Bottom of the lowest band, from local energies, in a hexagonal lattice with space group P6̄m2

A particle in the infinite continuum has H = −∇² + V, where

V = −C₁ + 0.8 C₂
C₁ = cos z
C₂ = [sin x − sin y − sin(x − y)] cos z

The coordinates are the phases bᵢ·r of the cell's reciprocal basis, so ∇² = ∂x² + ∂x∂y + ∂y² + 0.5∂z², with energies in units of ħ²b₁²/2m. Reciprocal vectors G = (h, j, l) have integer entries, and |G|² = h² + hj + j² + 0.5l². Bound the least energy E₀, which is measured from V's mean.

Bounds are rounded outwards (lower ones down, upper ones up). Percentages come from the printed numbers.

Term by term V ≥ −(1×1 + 0.8×3) = −3.4, and subdividing the cell proves V ≥ v = −3.08. To improve on E₀ ≥ −3.08, write H = (∇ + ∇S)†·(∇ + ∇S) + ε, with S real and periodic. Here ε = V + ∇²S − |∇S|² is the local energy of exp(−S). The first term is nonnegative and annihilates exp(−S), so min ε ≤ E₀ ≤ max ε (Barta).

Build S from C₁ and C₂. Each symmetrized wave C below has −∇²C = tC, so its coefficient in ∇Cᵢ·∇Cⱼ is that in CᵢCⱼ times (tᵢ + tⱼ − t)/2.

wave | t | size at most
C₁ | 0.5 | 1
C₂ | 1.5 | 3
C₃ = cos x + cos y + cos(x − y) | 1 | 3
C₄ = sin x − sin y − sin(x − y) | 1 | 3
C₅ = cos 2z | 2 | 1
C₆ = cos(2x − y) + cos(x − 2y) + cos(x + y) | 3 | 3
C₇ = [cos x + cos y + cos(x − y)] cos 2z | 3 | 3
C₈ = [sin x − sin y − sin(x − y)] cos 2z | 3 | 3
C₉ = cos 2x + cos 2y + cos(2x − 2y) | 4 | 3
C₁₀ = [cos(2x − y) + cos(x − 2y) + cos(x + y)] cos 2z | 5 | 3
C₁₁ = [cos 2x + cos 2y + cos(2x − 2y)] cos 2z | 6 | 3

C₁² = 1/2 + (1/2) C₅, so |∇C₁|² = 1/4 − (1/4) C₅
C₁C₂ = (1/2) C₄ + (1/2) C₈, so ∇C₁·∇C₂ = (1/4) C₄ − (1/4) C₈
C₂² = 3/4 − (1/2) C₃ + (3/4) C₅ + (1/2) C₆ − (1/2) C₇ − (1/4) C₉ + (1/2) C₁₀ − (1/4) C₁₁, so |∇C₂|² = 9/8 − (1/2) C₃ + (3/8) C₅ + (1/8) C₉ − (1/2) C₁₀ + (3/8) C₁₁

For S = s₁C₁ + s₂C₂, ε has mean −0.25 s₁² − 1.125 s₂², and its terms include C₁ times −1 − 0.5 s₁ and C₂ times 0.8 − 1.5 s₂.

The coefficients −2 and 8/15 would make ∇²S cancel V. Tuned for a term-by-term estimate, S = 0.37 C₂ gives
ε = −0.1540125 − C₁ + 0.245 C₂ + 0.06845 C₃ − 0.0513375 C₅ − 0.0171125 C₉ + 0.06845 C₁₀ − 0.0513375 C₁₁.
The waves add up to at most 2.403 in size, so E₀ ≥ −2.56.

Tuned for the true minimum, S = −0.46 C₁ + 0.38 C₂ gives
ε = −0.21535 − 0.77 C₁ + 0.23 C₂ + 0.0722 C₃ + 0.0874 C₄ − 0.00125 C₅ − 0.0874 C₈ − 0.01805 C₉ + 0.0722 C₁₀ − 0.05415 C₁₁.
Subdivision proves −1.50 ≤ ε ≤ 1.4 everywhere.

Since min ε is concave in S, it can be maximized numerically, and then proved by subdivision. The listed waves join S in order of their terms' sizes in the last ε above. The shortfall is measured from the upper end of −1.0846 ≤ E₀ ≤ −1.0845, which Ritz's method and a Schur complement give in 804 fully symmetric functions (the ground state is positive, so it has that symmetry).

waves in S | rounded coefficients of C₁, C₂ | E₀ ≥ | relative shortfall | time
C₁ and C₂ | −0.46, 0.38 | −1.50 | 38% | 60 ms
+ C₄, C₈ | −1.3, 0.29 | −1.32 | 22% | 0.2 s
+ C₃, C₁₀, C₁₁ | −0.86, 0.45 | −1.23 | 13% | 1.8 s
+ C₅, C₆, C₇, C₉ | −1.2, 0.28 | −1.160 | 7.0% | 3.8 s
+ 11 more from the previous row's ε | −1.4, 0.32 | −1.108 | 2.2% | 0.9 s

Second-order perturbation theory gives −1²×(1/2)/0.5 − 0.8²×(3/4)/1.5 ≈ −1.320, which is provably too low, by about 22% of |E₀|.

Scale V by λ, and compare the first row's bound and relative shortfall with those of the Schur complement on the 6 functions of least t, which lowers λV among the rest to a floor proved afresh for each λ. Barta's bounds use the unrounded coefficients.

λ | E₀ at most | floor of λV | rounded coefficients in S | Barta | Schur
0.25 | −0.0811 | −0.77 | −0.24, 0.13 | −0.1984 (145%) | −0.0823 (1.5%)
1 | −1.0845 | −3.08 | −0.46, 0.38 | −1.50 (38%) | −1.64 (51%)
4 | −7.95 | −12.4 | −0.85, 0.90 | −8.54 (7.4%) | −12.25 (54%)
16 | −40.24 | −49.3 | −1.6, 2.0 | −40.99 (1.9%) | −56.0 (39%)

Barta's bound is the higher only at λ = 1, 4 and 16.